Weighted Anderson clusters for a spin-½ Heisenberg strip with one site, two triangles and one square per cell

Each site n ∈ ℤ has a spin Sₙ of length ½ (ħ = 1), and

H = Σₙ [Sₙ·Sₙ₊₁ + Sₙ·Sₙ₊₃ + Sₙ·Sₙ₊₄].

Bound the ground-state energy per site, e, by sharing each coupling among its copies in a finite cluster, equally and then optimally.

Gaps come from the printed, rounded bounds.

If the translates of K add up to H, then e is at least K's lowest level. All bounds are verified and rounded outwards. On S₁…S₅, equal shares give

K = (1/4) (S₁·S₂ + S₂·S₃ + S₃·S₄ + S₄·S₅) + (1/2) (S₁·S₄ + S₂·S₅) + S₁·S₅.

The sectors of K begin at −(3 + √26)/8 ≈ −1.0124 for total spin ½ (5 multiplets), −0.643 for 3/2 (4) and 0.75 for 5/2 (1). So e ≥ −1.013.

The lowest multiplet has ⟨S₁·S₂⟩ = 0.05, ⟨S₂·S₃⟩ = −0.50, ⟨S₃·S₄⟩ = −0.50 and ⟨S₄·S₅⟩ = 0.05. To first order, moving part of a positive coupling to a copy with a higher mean raises the level. Optimizing and rounding gives

K = 0.5 S₁·S₂ + 0.5 S₄·S₅ + 0.5 S₁·S₄ + 0.5 S₂·S₅ + S₁·S₅.

For total spin 3/2, with S₁ + S₂, S₁ + S₂ + S₃ and S₁ + S₂ + S₃ + S₄ of lengths (0, ½, 1), (1, ½, 1), (1, 3/2, 1) or (1, 3/2, 2), the matrix is [[−1/4, −√3/12, −5√6/48, −√10/16], [−√3/12, 7/12, −7√2/48, −√30/16], [−5√6/48, −7√2/48, 1/6, 0], [−√10/16, −√30/16, 0, −1/2]]. The sectors of K begin at −0.75 for total spin ½, −0.75 for 3/2 and 0.75 for 5/2. So e ≥ −0.75. These shares leave S₃ out altogether.

Matrix-product states of bond dimension χ give e ≤ −0.454 (χ = 2), −0.539 (χ = 4), −0.545 (χ = 8), −0.554 (χ = 16) and −0.557 (χ = 32 to 48). The table has each cluster's lower bound with equal shares, that level's total spin, and the bound with optimized shares. A gap is the distance to −0.557 as a fraction of |e| ≈ 0.557.

cluster | states | equal shares | total spin | gap | optimized | gap | time
S₁…S₅ | 32 | −1.013 | ½ | 82% | −0.75 | 35% | 0.01 s
S₁…S₆ | 64 | −0.917 | 0 | 65% | −0.75 | 35% | 0.01 s
S₁…S₇ | 128 | −0.775 | ½ | 39% | −0.75 | 35% | 0.02 s
S₁…S₈ | 256 | −0.812 | 0 | 46% | −0.75001 | 35% | 0.07 s
S₁…S₉ | 512 | −0.723 | ½ | 30% | −0.618 | 11% | 0.3 s
S₁…S₁₀ | 1024 | −0.695 | 0 | 25% | −0.606 | 8.8% | 0.7 s
S₁…S₁₁ | 2048 | −0.648 | ½ | 16% | −0.592 | 6.3% | 0.9 s
S₁…S₁₂ | 4096 | −0.667 | 0 | 20% | −0.589 | 5.7% | 2 s
S₁…S₁₃ | 8192 | −0.638 | ½ | 15% | −0.585 | 5.0% | 5 s
S₁…S₁₄ | 16384 | −0.643 | 0 | 15% | −0.583 (unconverged) | 4.7% | 13 s

So −0.583 ≤ e ≤ −0.557. The lower bound comes from the row S₁…S₁₄, by a separate certificate that is not printed. Optimized, S₁…S₉ already beats the −0.638 of 13 spins with equal shares. On S₁…S₁₁ optimizing gains 0.056. With the rest kept equal, reweighting Sₙ·Sₙ₊₁ alone recovers 55% of the unrounded gain; Sₙ·Sₙ₊₃ alone, 43%; Sₙ·Sₙ₊₄ alone, 24% (separate gains need not add up).

On S₁…S₁₃, the rounded shares below, listed from left to right, prove e ≥ −0.587. This cluster's −0.585 in the table above uses the shares before rounding. At the optimum, some state of the lowest level gives all copies of a term one mean. The means are uncertified.

term | copies' means at equal shares | new shares | common mean at the optimum | trial state
Sₙ·Sₙ₊₁ | −0.24, −0.27, −0.24, −0.05, −0.02, −0.18, −0.18, −0.02, −0.05, −0.24, −0.27, −0.24 | 0.02, 0.03, 0.04, 0.09, 0.15, 0.17, 0.17, 0.15, 0.09, 0.04, 0.03, 0.02 | −0.202 | −0.340
Sₙ·Sₙ₊₃ | −0.44, −0.19, 0.09, 0.06, −0.14, −0.14, 0.06, 0.09, −0.19, −0.44 | 0.03, 0.07, 0.1, 0.14, 0.16, 0.16, 0.14, 0.1, 0.07, 0.03 | −0.148 | −0.097
Sₙ·Sₙ₊₄ | −0.13, −0.39, −0.42, −0.38, −0.48, −0.38, −0.42, −0.39, −0.13 | 0.07, 0.11, 0.11, 0.13, 0.16, 0.13, 0.11, 0.11, 0.07 | −0.234 | −0.121

Periodic rings have the uncertified energies per site −0.5808 for 14 sites (inside [−0.583, −0.557]), −0.5441 for 15 (above) and −0.5600 for 16 (inside).

With coupling J on Sₙ·Sₙ₊₄, the cluster S₁…S₅ has these rounded best shares. The upper bounds use χ ≤ 16.

J | equal-share bound | shares of Sₙ·Sₙ₊₁ | Sₙ·Sₙ₊₃ | e ≥ | e ≤
0.25 | −0.838 | 0.3, 0.2, 0.2, 0.3 | 0.5, 0.5 | −0.835 | −0.641
0.5 | −0.807 | 1/3, 1/6, 1/6, 1/3 | 0.5, 0.5 | −19/24 | −0.597
1.5 | −1.384 | 0.5, 0, 0, 0.5 | 0.5, 0.5 | −1.125 | −0.675
2 | −1.757 | 0.5, 0, 0, 0.5 | 0.5, 0.5 | −1.5 | −0.833